A gap by homotopy, when a simple bound is too crude: one C=N bond and one lone pair of the anion C=[N-] with its C–N bond stretched to 1.55 Å

The anion CH₂N⁻ (SMILES C=[N-]), with its C–N bond stretched from 1.20 to 1.55 Å. It lies in the yz plane. We keep 6 electrons in 5 localized RHF/def2-SVP orbitals, and freeze the other 10. Filled in the mean field: 1 = σ(C–N), 2 = πx(C–N), 3 = py(N). Empty: 4 = πx*(C–N), 5 = σ*(C–N).
H = Σ h_pq E_pq + ½ Σ (pq|rs) (E_pq E_rs − δ_qr E_ps), where E_pq = a†_p↑ a_q↑ + a†_p↓ a_q↓. It is defined by these rounded integrals, in millihartree, with h_pq = h_qp and (pq|rs) = (qp|rs) = (rs|pq). Any others are small, and are set to zero.
h11 = −3052, h22 = −2156, h33 = −2460, h44 = −2289, h55 = −2254, h15 = 241, h24 = 287
(11|11) = 696, (11|22) = 473, (11|33) = 510, (11|44) = 512, (11|55) = 648, (22|22) = 429, (22|33) = 384, (22|44) = 442, (22|55) = 466, (33|33) = 629, (33|44) = 512, (33|55) = 525, (44|44) = 549, (44|55) = 536, (55|55) = 657
(12|12) = 50, (13|13) = 39, (14|14) = 23, (15|15) = 170, (23|23) = 12, (24|24) = 141, (25|25) = 25, (34|34) = 22, (35|35) = 27, (45|45) = 36
(11|15) = −23, (11|24) = −27, (22|15) = 19, (22|24) = 19, (33|15) = −134, (33|24) = −135, (44|15) = −67, (44|24) = −78, (55|15) = −41, (55|24) = −36
(12|14) = −2, (12|25) = 11, (12|45) = 36, (13|35) = −25, (14|25) = 22, (14|45) = −9, (15|24) = 119, (23|34) = −15, (25|45) = 1

The aim is a proved window on the lowest singlet level of one symmetry, starting from an operator below H whose levels can be written down. The exact low levels and their states were computed first, by diagonalization. No proof relies on them, but they were used to pose the problem, and help to choose the symmetry, where to start, which bounds to try or keep and when to stop. A ket such as |2u2d0⟩ is the normalized, spin-adapted configuration with those occupations n1, n2, …, where u and d are single electrons that raise and lower the running spin by ½ (Condon–Shortley phases, creators in orbital order). Numbers are shown rounded, so 0.00 need not be exactly zero, and bounds are rounded outwards. Any number whose inputs aren't all shown comes from unrounded values, and a list of the lowest or largest may stop within a tie.

Setting up
Every term of H conserves the parity of n3 and of n2 + n4. E₁ ≤ E₂ ≤ … are the levels of H on the 18 singlet configurations of 6 electrons with n3 even and n2 + n4 even.
Measure energies from ⟨22200|H|22200⟩ = 2h11 + 2h22 + 2h33 + (11|11) + (22|22) + (33|33) + 4(11|22) + 4(11|33) + 4(22|33) − 2(12|12) − 2(13|13) − 2(23|23) = −2·3052 − 2·2156 − 2·2460 + 696 + 429 + 629 + 4·473 + 4·510 + 4·384 − 2·50 − 2·39 − 2·12 = −8316. The mean field of |22200⟩, F_pq = h_pq + Σ_r n_r [(pq|rr) − ½(pr|rq)], has F11 = −479, F22 = −75, F33 = −94, F44 = 457 and F55 = 802, with the rest at most 2 in size.
The lowest diagonal energies:
  |22200⟩ at 0
  ⟨22020|H|22020⟩ = 2F44 − 2F33 + (33|33) + (44|44) − 4(33|44) + 2(34|34) = 2·457 + 2·94 + 629 + 549 − 4·512 + 2·22 = 276 (py(N)² → πx*²)
  ⟨2u2d0|H|2u2d0⟩ = F44 − F22 − (22|44) + 2(24|24) = 457 + 75 − 442 + 2·141 = 372 (πx → πx*)
  ⟨20220|H|20220⟩ = 2F44 − 2F22 + (22|22) + (44|44) − 4(22|44) + 2(24|24) = 2·457 + 2·75 + 429 + 549 − 4·442 + 2·141 = 556 (πx² → πx*²)
  |u220d⟩ at 973, |ud2ud⟩ at 1019.5

A trial state for E₁
Let ψ be the normalized lowest state in a trial space of selected configurations, with the mean μ (an upper bound), the residual r = (H − μ)ψ and the variance σ² = |r|². Select |22200⟩. Then μ = 0.0 and σ² = 99300. Adding a configuration f, with residual r and Δ = H_ff − μ, should lower μ by the second-order gain √(Δ²/4 + r²) − Δ/2 ≈ r²/Δ. Each addition cancels its share of σ², but brings new residuals.
Candidates to add:
  |22020⟩: r = 22, Δ = 276, gain 1.7, share 0.5%
  |20220⟩: r = 141, Δ = 556, gain 34, share 20%
  |uu2dd⟩ (σ πx → πx* σ*): r = 168, Δ = 1206.5, gain 23, share 28%
  |ud2ud⟩: r = −141, Δ = 1019.5, gain 19, share 20%
  |02202⟩ (σ² → σ*²): r = 170, Δ = 1663, gain 17, share 29%
Add all but |22020⟩, the best four of these for μ. Then μ = −68.36 and σ² = 11400. If the first level is E and the second is at least β > μ, then ⟨(H − E)(H − β)⟩ ≥ 0 gives Temple's bound E ≥ μ − σ²/(β − μ), whose last term is the loss.

Dropping every square
For any occupations ν, put ρ_pp = n_p − ν_p and, for p < q, ρ_pq = E_pq + E_qp. With a and b running over these pairs, H = c + Σ u_a ρ_a + W, where W = ½ Σ (a|b) ρ_a ρ_b and u_pq = h_pq + Σ_r [ν_r (pq|rr) − ½(pr|rq)]. Any part of W with a positive definite matrix is a sum of squares and can be dropped, as in Onsager's argument.
Take ν from |22200⟩, so that u_pq = F_pq + ½ Σ_r (ν_r − 1)(pr|rq):
  u11 = −479 + ½(696 + 50 + 39 − 23 − 170) = −183
  u22 = −75 + ½(50 + 429 + 12 − 141 − 25) = 87.5
  u33 = −94 + ½(39 + 12 + 629 − 22 − 27) = 221.5
  u44 = 457 + ½(23 + 141 + 22 − 549 − 36) = 257.5
  u55 = 802 + ½(170 + 25 + 27 − 36 − 657) = 566.5
  u24 = −1 + ½(−2 + 19 − 15 + 78 − 1) = 38.5
  u15 = 8.5
There W has the mean ½ Σ (pq|pq)⟨ρ_pq²⟩ = 23 + 170 + 141 + 25 + 22 + 27 = 408, so c = −408. The matrix (a|b) is positive definite, by an exact check, so W ≥ 0. That leaves the one-electron operator −660 + Σ u_pq E_pq. Rotating the orbitals within each symmetry to diagonalize u turns its diagonal into −183.1, 79.2, 221.5, 265.8 and 566.6. The lowest fillings in this sector:
  22200, one singlet: −660 − 2·183.1 + 2·79.2 + 2·221.5 = −424.8
  22020, one singlet: −424.8 − 2·221.5 + 2·265.8 = −336.2
  21210, one singlet: −424.8 − 79.2 + 265.8 = −238.2
  20220, one singlet: −424.8 − 2·79.2 + 2·265.8 = −51.6
  22002, one singlet: −424.8 − 2·221.5 + 2·566.6 = 265.4
  12201, one singlet: −424.8 + 183.1 + 566.6 = 324.9
  12021, one singlet: −424.8 + 183.1 − 2·221.5 + 2·265.8 + 566.6 = 413.5
  21012, one singlet: −424.8 − 79.2 − 2·221.5 + 265.8 + 2·566.6 = 452.0
So E₁ ≥ −425, E₂ ≥ −337, E₆ ≥ 324 and E₇ ≥ 413. With β = −337, which isn't above μ, there's no bound yet.

Putting the squares back gradually
Call that one-electron operator B. As V = H − B ≥ 0, every level of H(s) = B + sV rises with s. So start from a level of B that is high enough, and raise s, so that the level below rises towards it. A lower bound on that level there holds for all larger s, which leaves one level fewer to follow (Goerisch's and Plum's homotopy).
The eigenvalues θ₁ ≤ θ₂ ≤ … of H in a trial space of selected configurations (Ritz values) bound the levels from above. Their unit vectors φ_k, with the largest coefficient positive, have residuals r_k = (H − θ_k)φ_k outside that space. Lehmann's bound is Temple's for m states at once. If level m + 1 is at least β > θ_m, then levels 1 to m are at least the eigenvalues, in order, of the matrix L_kl = θ_k δ_kl − r_k·r_l/√((β − θ_k)(β − θ_l)). For every s, select the 15 configurations with at most three electrons moved from |22200⟩. Each bound is L's top eigenvalue. At each stage, scan all the remaining s up to 1, in steps of 0.02, and take the one with the highest bound plus 15s, which favours long steps. The rows show that s, up to two others near it and the one nearest the estimate. The homotopy was run from each of B's levels 3 to 8, in each of two trial spaces. The run below was picked, among those of at most four stages that raise s at least twice, for a wide gap at a low cost.
At s = 0, θ₆ = 325 belongs to 0.96|u220d⟩ − 0.25|uu2dd⟩ + …, in which ⟨V⟩ = 708. So it should reach β = 413 near s = 88/708 = 0.12. From the scan:
  s = 0: θ₆ = 324.9, L66 = 324.9 − 0.620/88.1 = 324.9, level 6 ≥ 324
  s = 0.04: θ₆ = 352.9, L66 = 352.9 − 6.99/60.1 = 352.8, level 6 ≥ 352
  s = 0.12: θ₆ = 407.3, L66 = 407.29 − 36.3/5.71 = 400.9, level 6 ≥ 400
Take s = 0.12, so E₆ ≥ 400.
At s = 0.12, θ₅ = 342 belongs to 0.93|22002⟩ − 0.35|2u0d2⟩ + …, in which ⟨V⟩ = 623. So it should reach β = 400 near s = 0.12 + 58/623 = 0.21. From the scan:
  s = 0.16: θ₅ = 367.0, L55 = 367.0 − 23.0/33.0 = 366.3, level 5 ≥ 366
  s = 0.2: θ₅ = 391.6, L55 = 391.626 − 23.2/8.37 = 388.85, level 5 ≥ 388
  s = 0.22: θ₅ = 403.8, too far
Take s = 0.2, so E₅ ≥ 388.
At s = 0.2, θ₄ = 56 belongs to 0.99|20220⟩ + 0.12|2u2d0⟩ + …, in which ⟨V⟩ = 551. So it should reach β = 388 near s = 0.2 + 332/551 = 0.80. From the scan:
  s = 0.62: θ₄ = 291.7, L44 = 291.7 − 3450/96.3 = 255.9, the other entries lift the top eigenvalue to 256.8, level 4 ≥ 256
  s = 0.68: θ₄ = 325.1, L44 = 325.1 − 3560/62.9 = 268.5, the other entries lift the top eigenvalue to 270.8, level 4 ≥ 270
  s = 0.7: θ₄ = 336.1, L44 = 336.1 − 3580/51.9 = 267.1, the other entries lift the top eigenvalue to 270.4, level 4 ≥ 270
  s = 0.8: θ₄ = 391.0, too far
Take s = 0.68, so E₄ ≥ 270.
At s = 0.68, θ₃ = 123 belongs to 0.91|2u2d0⟩ + 0.28|22020⟩ + …, in which ⟨V⟩ = 450. So it should reach β = 270 near s = 0.68 + 147/450 = 1.01. From the scan:
  s = 0.8: θ₃ = 177.0, L33 = 177.0 − 4440/93.0 = 129.3, the other entries lift the top eigenvalue to 140.9, level 3 ≥ 140
  s = 0.84: θ₃ = 195.2, L33 = 195.2 − 5525/74.8 = 121.3, the other entries lift the top eigenvalue to 144.6, level 3 ≥ 144
  s = 0.88: θ₃ = 213.7, L33 = 213.7 − 6820/56.3 = 92.6, the other entries lift the top eigenvalue to 141.9, level 3 ≥ 141
  s = 1: θ₃ = 271.2, too far
Take s = 0.84, so E₃ ≥ 144. There θ₂ = 142.1 leaves no room for another step, but the same matrix gives E₂ ≥ 21.

Closing the window on E₁
With β = 21, E₁ ≥ −68.36 − 11400/89.4 = −196. From here, aim for a window of at most 5 on E₁.

Improving the trial state for E₁
The largest |r| are 69 on |00222⟩, 57 on |u022d⟩ and 37 on |2u2d0⟩. Totals above each cut:
  above 30: three configurations, gain 7.2, share 83%
  above 20: five configurations, gain 8.1, share 91%
  above 10: eight configurations, gain 9.5, share 99.2%
  above 3: 11 configurations, gain 9.6, share 99.92%
This step's goal is to bring the window on E₁ below 4.6. Of the cuts on |r| that were tried (50, 30, 20 and 10), take the highest that meets the goal. Add all above 10, and then any whose new residuals are above it, which takes the trial space from five to 16 configurations. Then μ = −77.04 and σ² = 168. So E₁ ≥ −77.039 − 168/98.0 = −78.76.

Result
So E₁ lies in [−78.76, −77.03], a window of 1.73. Diagonalization gives E₁ = −77.140 and E₂ = 210 (computed).

A second case: 6 electrons in a triplet, with the same Hamiltonian

The aim is a proved window on the lowest triplet level of one symmetry, starting from an operator below H whose levels can be written down. Again the exact levels and states were used to pose the problem, and help to choose the symmetry, where to start, which bounds to try or keep and when to stop.

Setting up
Every term of H conserves the parity of n3 and of n2 + n4. E₁ ≤ E₂ ≤ … are the levels of H on the 12 triplet configurations of 6 electrons with n3 odd and n2 + n4 odd.
Measure energies from ⟨22uu0|H|22uu0⟩ = −8277. The mean field of |22uu0⟩ has F11 = −469, F22 = −81.5, F33 = 92.5, F44 = 230.5, F55 = 808.5, F15 = 61 and F24 = 87.5.
The lowest diagonal energies:
  |22uu0⟩ at 0
  ⟨2uu20|H|2uu20⟩ = F44 − F22 + ½(44|44) − (22|44) − ½(23|23) + ½(24|24) + ½(34|34) = 230.5 + 81.5 + ½·549 − 442 − ½·12 + ½·141 + ½·22 = 220 (πx → πx*)
  ⟨u2udu|H|u2udu⟩ = F55 − F11 − (11|55) − ½(13|13) + (14|14) + (1/6)(15|15) + 1.5(34|34) − ⅓(35|35) + (1/6)(45|45) = 808.5 + 469 − 648 − ½·39 + 23 + (1/6)·170 + 1.5·22 − ⅓·27 + (1/6)·36 = 691.3 (σ → σ*)
  |u2duu⟩ at 766

A trial state for E₁
Select |22uu0⟩. Then μ = 0.0 and σ² = 64000.
Candidates to add:
  |2uu20⟩: r = 41, Δ = 220, gain 7.4, share 3%
  |u2uud⟩: r = 50.8, Δ = 878, gain 2.9, share 4%
  |u2duu⟩: r = 73, Δ = 766, gain 6.9, share 8%
  |uuu2d⟩ (σ πx → πx* σ*): r = 112, Δ = 1087, gain 11, share 20%
  |udu2u⟩: r = 99.7, Δ = 1014, gain 9.7, share 16%
  |02uu2⟩ (σ² → σ*²): r = 170, Δ = 1656, gain 17, share 45%
Add all but |u2uud⟩ and |u2duu⟩, the best four of these for μ. Then μ = −40.3 and σ² = 5620. Choosing by share gives μ = −39.3, σ² = 3780.

Dropping every square
Take ν from |22uu0⟩, so that u_pq = F_pq + ½ Σ_r (ν_r − 1)(pr|rq):
  u11 = −469 + ½(696 + 50 − 170) = −181
  u22 = −81.5 + ½(50 + 429 − 25) = 145.5
  u33 = 92.5 + ½(39 + 12 − 27) = 104.5
  u44 = 230.5 + ½(23 + 141 − 36) = 294.5
  u55 = 808.5 + ½(170 + 25 − 657) = 577.5
  u15 = 75.5, u24 = 95.5
There W has the mean ½ Σ (pq|pq)⟨ρ_pq²⟩ = ½·39 + ½·23 + 170 + ½·12 + ½·141 + 25 + ½·27 + ½·36 = 334, so c = −334. The matrix (a|b) is positive definite, by an exact check, so W ≥ 0. That leaves the one-electron operator −662 + Σ u_pq E_pq. Rotating the orbitals within each symmetry to diagonalize u turns its diagonal into −188.4, 98.9, 104.5, 341.1 and 584.9. The lowest fillings in this sector:
  22110, one triplet: −662 − 2·188.44 + 2·98.9 + 104.5 + 341.1 = −395.5
  21120, one triplet: −395.5 − 98.9 + 341.1 = −153.3
  21102, one triplet: −395.5 − 98.9 − 341.1 + 2·584.94 = 334.4
  12111, three triplets: −395.5 + 188.44 + 584.94 = 377.9
  20112, one triplet: −395.5 − 2·98.9 + 2·584.94 = 576.6
So E₁ ≥ −396, E₂ ≥ −154, E₃ ≥ 334 and E₄ ≥ 377. With β = −154, which isn't above μ, there's no bound yet.

Putting the squares back gradually
For every s, select the 11 configurations with at most two electrons moved from |22uu0⟩. The homotopy was run from each of B's levels 3 to 8. The run below was picked, among those of at most four stages that raise s at least twice, for a wide gap at a low cost. A run with more stages reached β = 128 (computed).
At s = 0, θ₃ = 334 belongs to 0.90|2uu02⟩ + 0.44|20uu2⟩, in which ⟨V⟩ = 508. So it should reach β = 377 near s = 43/508 = 0.08. From the scan:
  s = 0.06: θ₃ = 364.6, L33 = 364.6 − 0.174/12.4 = 364.6, level 3 ≥ 364
  s = 0.08: θ₃ = 374.7, L33 = 374.65 − 0.0249/2.35 = 374.6, level 3 ≥ 374
  s = 0.12: θ₃ = 394.5, too far
Take s = 0.08, so E₃ ≥ 374.
At s = 0.08, θ₂ = −125 belongs to 0.90|2uu20⟩ + 0.40|22uu0⟩ + …, in which ⟨V⟩ = 350. So it should reach β = 374 near s = 0.08 + 499/350 = 1.51. From the scan:
  s = 0.88: θ₂ = 148.7, L22 = 148.7 − 14900/225 = 82.5, the other entries lift the top eigenvalue to 83.3, level 2 ≥ 83
  s = 0.96: θ₂ = 174.9, L22 = 174.9 − 17360/199 = 87.7, the other entries lift the top eigenvalue to 88.8, level 2 ≥ 88
  s = 1: θ₂ = 188.0, L22 = 187.96 − 18606/186.04 = 87.95, the other entries lift the top eigenvalue to 89.2, level 2 ≥ 89
Take s = 1, so E₂ ≥ 89.

Closing the window on E₁
With β = 89, E₁ ≥ −40.3 − 5620/129 = −84. From here, aim for a window of at most 5 on E₁.

Improving the trial state for E₁
The largest |r| are 56 on |u2duu⟩, 26 on |0uu22⟩ and 25 on |u2uud⟩. Totals above each cut:
  above 50: one configuration, gain 3.9, share 56%
  above 20: four configurations, gain 5.5, share 90%
  above 10: six configurations, gain 6.1, share 99.3%
This step's goal is to bring the window on E₁ below 4.6. Of the cuts on |r| that were tried (50, 30, 20 and 10), take the highest that meets the goal. Add all above 20, which takes the trial space from five to nine configurations. Then μ = −45.83 and σ² = 387. So E₁ ≥ −45.834 − 387/135 = −48.71.

Result
So E₁ lies in [−48.71, −45.83], a window of 2.88. Diagonalization gives E₁ = −46.291 and E₂ = 177 (computed).